Order of two Bloch levels at M in a hexagonal lattice with space group P3̄

A particle in the infinite continuum has H = −∇² + V, with

V = 0.2 C₁ − 0.1 C₂ − 0.05 C₃
C₁ = cos z
C₂ = cos(x + z) + cos(y − z) + cos(x − y − z)
C₃ = cos(2x − y + z) + cos(x − 2y − z) + cos(x + y − z)

The coordinates are the phases bᵢ·r of the cell's reciprocal basis, so ∇² = ∂x² + ∂x∂y + ∂y² + 0.5∂z², with energies in units of ħ²b₁²/2m. Reciprocal vectors G = (h, j, l) have integer entries, and |G|² = h² + hj + j² + 0.5l².

At Bloch vector k = (1/2, 0, 0), sector A is odd under (x, y, z) → (−x, −y, −z). Sector B is even under (−x, −y, −z). Bound their lowest levels, E_A and E_B, and Δ = E_B − E_A.

Bounds and percentage ranges are rounded outwards (lower limits down, upper ones up), and each term in a sum's upper bound is rounded up. Percentages and bounds on Δ come from the printed numbers.

Term by term V ≥ −(0.2×1 + 0.1×3 + 0.05×3) = −0.65, and subdividing the cell proves V ≥ v = −0.362.

Sector A has symmetrized waves of kinetic energy 0.25, 0.75, 0.75, …, of which 13 are needed.

function | kinetic energy t | mean square
f₁ = sin(x/2) | 0.25 | 1/2
f₂ = sin(x/2 + z) | 0.75 | 1/2
f₃ = sin(x/2 − z) | 0.75 | 1/2
f₄ = sin(x/2 − y + z) | 1.25 | 1/2
f₅ = sin(x/2 − y − z) | 1.25 | 1/2
f₆ = sin(3x/2 − y + z) | 2.25 | 1/2
f₇ = sin(3x/2 − y − z) | 2.25 | 1/2
f₈ = sin(x/2 + y − z) | 2.25 | 1/2
f₉ = sin(3x/2 + z) | 2.75 | 1/2
f₁₀ = sin(3x/2 − 2y − z) | 3.75 | 1/2
f₁₁ = sin(x/2 − 2y − z) | 3.75 | 1/2
f₁₂ = sin(5x/2 − y + z) | 5.25 | 1/2
f₁₃ = sin(3x/2 + y − z) | 5.25 | 1/2

C₁f₁ = (1/2) f₂ + (1/2) f₃
C₂f₁ = −(1/2) f₂ + (1/2) f₄ − (1/2) f₅ + (1/2) f₇ + (1/2) f₈ + (1/2) f₉
C₃f₁ = −(1/2) f₆ − (1/2) f₈ + (1/2) f₁₀ − (1/2) f₁₁ + (1/2) f₁₂ + (1/2) f₁₃
Vf₁ = 0.15 f₂ + 0.1 f₃ − 0.05 f₄ + 0.05 f₅ + 0.025 f₆ − 0.05 f₇ − 0.025 f₈ − 0.05 f₉ − 0.025 f₁₀ + 0.025 f₁₁ − 0.025 f₁₂ − 0.025 f₁₃

So f₁ has energy θ = 0.25, and squared couplings (after normalization) w₂ = 0.15² = 0.0225, w₃ = 0.1² = 0.01, w₄ = 0.05² = 0.0025, w₅ = 0.05² = 0.0025, w₆ = 0.025² = 0.000625, w₇ = 0.05² = 0.0025, w₈ = 0.025² = 0.000625, w₉ = 0.05² = 0.0025, w₁₀ = 0.025² = 0.000625, w₁₁ = 0.025² = 0.000625, w₁₂ = 0.025² = 0.000625 and w₁₃ = 0.025² = 0.000625. W = V − v is nonnegative with mean 0.362 in f₁, so Cauchy–Schwarz gives W ≥ |Wf₁⟩⟨Wf₁|/⟨f₁, Wf₁⟩ (Aronszajn). This rank-one term lifts the lowest level of −∇² + v from −0.112 to at least E, for any E between that and the next level, 0.388, at which Σ w/(t + v − E) ≤ 0.362²/(E + 0.112) − 0.362. At E = 0.14 the left side is 0.0325/0.248 + 0.005/0.748 + 0.00375/1.748 + 0.0025/2.248 + 0.00125/3.248 + 0.00125/4.748 ≤ 0.132 + 0.007 + 0.003 + 0.002 + 0.001 + 0.001 = 0.146 and the right is at least 0.158, so E_A ≥ 0.14. V averages 0 in f₂, so f₁ + u f₂ has energy (0.25 + 0.3 u + 0.75 u²)/(1 + u²), and u = −0.28 gives E_A ≤ 0.21.

Sector B starts at t = 0.25, 0.75, 0.75, …, of which 13 are needed.

function | t | mean square
g₁ = cos(x/2) | 0.25 | 1/2
g₂ = cos(x/2 + z) | 0.75 | 1/2
g₃ = cos(x/2 − z) | 0.75 | 1/2
g₄ = cos(x/2 − y + z) | 1.25 | 1/2
g₅ = cos(x/2 − y − z) | 1.25 | 1/2
g₆ = cos(3x/2 − y + z) | 2.25 | 1/2
g₇ = cos(3x/2 − y − z) | 2.25 | 1/2
g₈ = cos(x/2 + y − z) | 2.25 | 1/2
g₉ = cos(3x/2 + z) | 2.75 | 1/2
g₁₀ = cos(3x/2 − 2y − z) | 3.75 | 1/2
g₁₁ = cos(x/2 − 2y − z) | 3.75 | 1/2
g₁₂ = cos(5x/2 − y + z) | 5.25 | 1/2
g₁₃ = cos(3x/2 + y − z) | 5.25 | 1/2

C₁g₁ = (1/2) g₂ + (1/2) g₃
C₂g₁ = (1/2) g₂ + (1/2) g₄ + (1/2) g₅ + (1/2) g₇ + (1/2) g₈ + (1/2) g₉
C₃g₁ = (1/2) g₆ + (1/2) g₈ + (1/2) g₁₀ + (1/2) g₁₁ + (1/2) g₁₂ + (1/2) g₁₃
Vg₁ = 0.05 g₂ + 0.1 g₃ − 0.05 g₄ − 0.05 g₅ − 0.025 g₆ − 0.05 g₇ − 0.075 g₈ − 0.05 g₉ − 0.025 g₁₀ − 0.025 g₁₁ − 0.025 g₁₂ − 0.025 g₁₃

Here θ = 0.25, and w₂ = 0.05² = 0.0025, w₃ = 0.1² = 0.01, w₄ = 0.05² = 0.0025, w₅ = 0.05² = 0.0025, w₆ = 0.025² = 0.000625, w₇ = 0.05² = 0.0025, w₈ = 0.075² = 0.005625, w₉ = 0.05² = 0.0025, w₁₀ = 0.025² = 0.000625, w₁₁ = 0.025² = 0.000625, w₁₂ = 0.025² = 0.000625 and w₁₃ = 0.025² = 0.000625. Now W has mean 0.362, and E = 0.186 lies between −0.112 and 0.388. The sum is 0.0125/0.202 + 0.005/0.702 + 0.00875/1.702 + 0.0025/2.202 + 0.00125/3.202 + 0.00125/4.702 ≤ 0.0619 + 0.0072 + 0.0052 + 0.0012 + 0.0004 + 0.0003 = 0.0762, against 0.362²/0.298 − 0.362 ≥ 0.0777, so E_B ≥ 0.186. V averages 0 in g₃, so g₁ + u g₃ has energy (0.25 + 0.2 u + 0.75 u²)/(1 + u²), and u = −0.19 gives E_B ≤ 0.231.

So far −0.024 ≤ Δ ≤ 0.091, which leaves the order open. Now let P project on a sector's n functions of least kinetic energy, listed above or not. Ritz's upper bound ignores the rest. Schur's lower bound keeps the couplings to them, but lowers V to −0.362 among them. Aronszajn's lowers W = V + 0.362 ≥ 0 to WP(PWP)⁻¹PW, and also bounds the second level, which Temple's inequality needs.

sector | n | Ritz (upper) | Schur | Aronszajn | Temple | (upper − best lower)/splitting | time
A | 1 | 0.25 | 0.11 | 0.14 | −0.09 | 358% | 5 ms
A | 4 | 0.192 | 0.180 | 0.181 | 0.159 | 36% | 5 ms
A | 15 | 0.1851 | 0.1830 | 0.1831 | 0.1740 | 6.5% | 7 ms
A | 35 | 0.18355 | 0.18327 | 0.18327 | 0.18102 | 0.91% | 14 ms
A | 77 | 0.18329107 | 0.18329017 | 0.18329017 | 0.18327583 | 0.0029% | 25 ms
A | 170 | 0.18329022 | 0.18329020 | 0.18329020 | 0.18328998 | 6.5×10⁻⁵% | 85 ms
B | 1 | 0.250 | 0.176 | 0.187 | 0.023 | 205% | 4 ms
B | 4 | 0.226 | 0.210 | 0.211 | 0.177 | 49% | 5 ms
B | 15 | 0.2157 | 0.2137 | 0.2138 | 0.2035 | 6.2% | 6 ms
B | 35 | 0.21427 | 0.21399 | 0.21400 | 0.21134 | 0.88% | 11 ms
B | 77 | 0.2140161 | 0.2140150 | 0.2140150 | 0.2139949 | 0.0036% | 22 ms
B | 170 | 0.21401511 | 0.21401510 | 0.21401510 | 0.21401484 | 3.3×10⁻⁵% | 76 ms

Hence 0.03072488 ≤ Δ ≤ 0.03072491, and A is lower. Among all the levels at this k (uncertified), E_A is band 1 and E_B is band 2.

First-order perturbation theory gives Δ = 0, missing the splitting. Second order gives 0.25 − 0.0325/0.5 − 0.005/1 − 0.00375/2 − 0.0025/2.5 − 0.00125/3.5 − 0.00125/5 ≈ 0.176517857 for A, which is provably too low, by about 22% of |Δ|. For B it gives 0.25 − 0.0125/0.5 − 0.005/1 − 0.00875/2 − 0.0025/2.5 − 0.00125/3.5 − 0.00125/5 ≈ 0.214017857, which is provably too high, by 0.0089% to 0.0090% of |Δ|.

Against E_B ≈ 0.214015, at n = 15 the Ritz value, 0.215618, is 0.001603 too high and the Schur bound, 0.213790, is 0.000225 too low. The omitted part of the state has mean kinetic energy 3.2 and mean potential −0.002 (uncertified), where the bound assumes −0.362. Giving every omitted function the least of their kinetic energies, 2.75, makes the Schur bound 0.213264, which multiplies its error by 3.3. Using the floor −0.65 instead makes the Schur bound 0.213558, which multiplies its error by 2.0.